Certified correlations of the spin-(½, 1, ½) Heisenberg three-leg ladder

Each cell n ∈ ℤ has spins aₙ, bₙ and cₙ of lengths ½, 1 and ½ (ħ = 1), and

H = Σₙ [−aₙ·aₙ₊₁ − bₙ·bₙ₊₁ − cₙ·cₙ₊₁ + aₙ·bₙ + bₙ·cₙ].

Bound the mean of O = bₙ·bₙ₊₂, averaged over n, in every ground state, and then other correlations.

Bounds are rounded outwards (lower ones down, upper ones up). Widths come from the printed bounds.

The spectrum of O runs from −2 to 1. A matrix-product state of bond dimension χ = 48 has energy at most U = −2.8807 per cell. A ground state of H is a trial state for H + tΣₙO, so if that operator's energy is at least L(t), then t⟨O⟩ ≥ L(t) − U.

For t = 0.25, that operator is the sum of the translates of

K = −a₂·a₃ − 0.5 b₁·b₂ − 0.5 b₂·b₃ − c₁·c₂ + 0.7 a₂·b₂ + 0.3 a₃·b₃ + 0.3 b₁·c₁ + 0.7 b₂·c₂ + 0.25 b₁·b₃.

The lowest sectors of K begin at −2.807 for total spin 0, −2.803 for 1 and −2.428 for 2. So ⟨O⟩ ≥ (−2.807 + 2.8807)/0.25 ≥ 0.294.

Averaged over translations, any state's density matrix on the consecutive sites a₁, b₁, c₁, a₂, b₂, c₂, a₃, b₃, c₃ (written a₁…c₃) has equal marginals on its first and last six spins. Minimizing the energy over all such matrices, at round values of t picked with hindsight from the optimization below, gives:

t | L(t) | ⟨O⟩
−20 | −22.848 | ≤ 0.999
−10 | −12.860 | ≤ 0.998
−5 | −7.878 | ≤ 1.000
0.1 | −2.9002 | ≥ −0.195
0.2 | −2.8100 | ≥ 0.353
0.5 | −2.816 | ≥ 0.129

With t optimized for each side, and shown rounded, the interval closes as follows. Each row rests on separate certificates, which are not printed. Widths are fractions of the operator's spectral range.

best cluster tried of each length, by L(0) | L(0) | best t (lower, upper) | ⟨O⟩ | width | time
b₁…b₃ | −3.003 | 0.2787, −25 | 0.475 to 1 | 18% | 0.2 s
a₁…b₃ | −2.992 | 0.302, −9.0 | 0.515 to 0.999 | 16% | 0.3 s
a₁…c₃ | −2.992 | 0.3035, −10 | 0.530 to 0.998 | 16% | 1 s

Without any U, a₁…c₃ allows −2 to 1; with U = −2.49999 (χ = 1), −0.626 to 1; with U = −2.772 (χ = 2), 0.178 to 1; with U = −2.845 (χ = 4), 0.413 to 1.

The same method bounds other means. The last two columns, from the density matrix that gives L(0) and from the trial state, are uncertified.

operator | spectral range | proved on a₁…c₃ | width | at L(0) | trial state
aₙ·aₙ₊₁ | 1 | 0.152 to 0.25 | 9.8% | 0.230 | 0.218
bₙ·bₙ₊₁ | 3 | 0.715 to 0.998 | 9.4% | 0.918 | 0.869
aₙ·bₙ | 1.5 | −0.934 to −0.630 | 20% | −0.807 | −0.788
cₙ·aₙ₊₁ | 1 | 0.128 to 0.25 | 12% | 0.229 | 0.217
aₙ·cₙ | 1 | 0.178 to 0.25 | 7.2% | 0.250 | 0.250
bₙ·aₙ₊₁ | 1.5 | −0.741 to −0.341 | 27% | −0.555 | −0.502
cₙ·aₙ₊₂ | 1 | 0.056 to 0.25 | 19% | 0.229 | 0.183
bₙ·aₙ₊₂ | 1.5 | −0.741 to −0.240 | 33% | −0.555 | −0.386
bₙ·bₙ₊₂ | 3 | 0.530 to 0.998 | 16% | 0.918 | 0.732

These averages over n have consequences. The spins aₙ and bₙ are entangled for at least some n, as −0.63 < −0.5, the limit for separable states.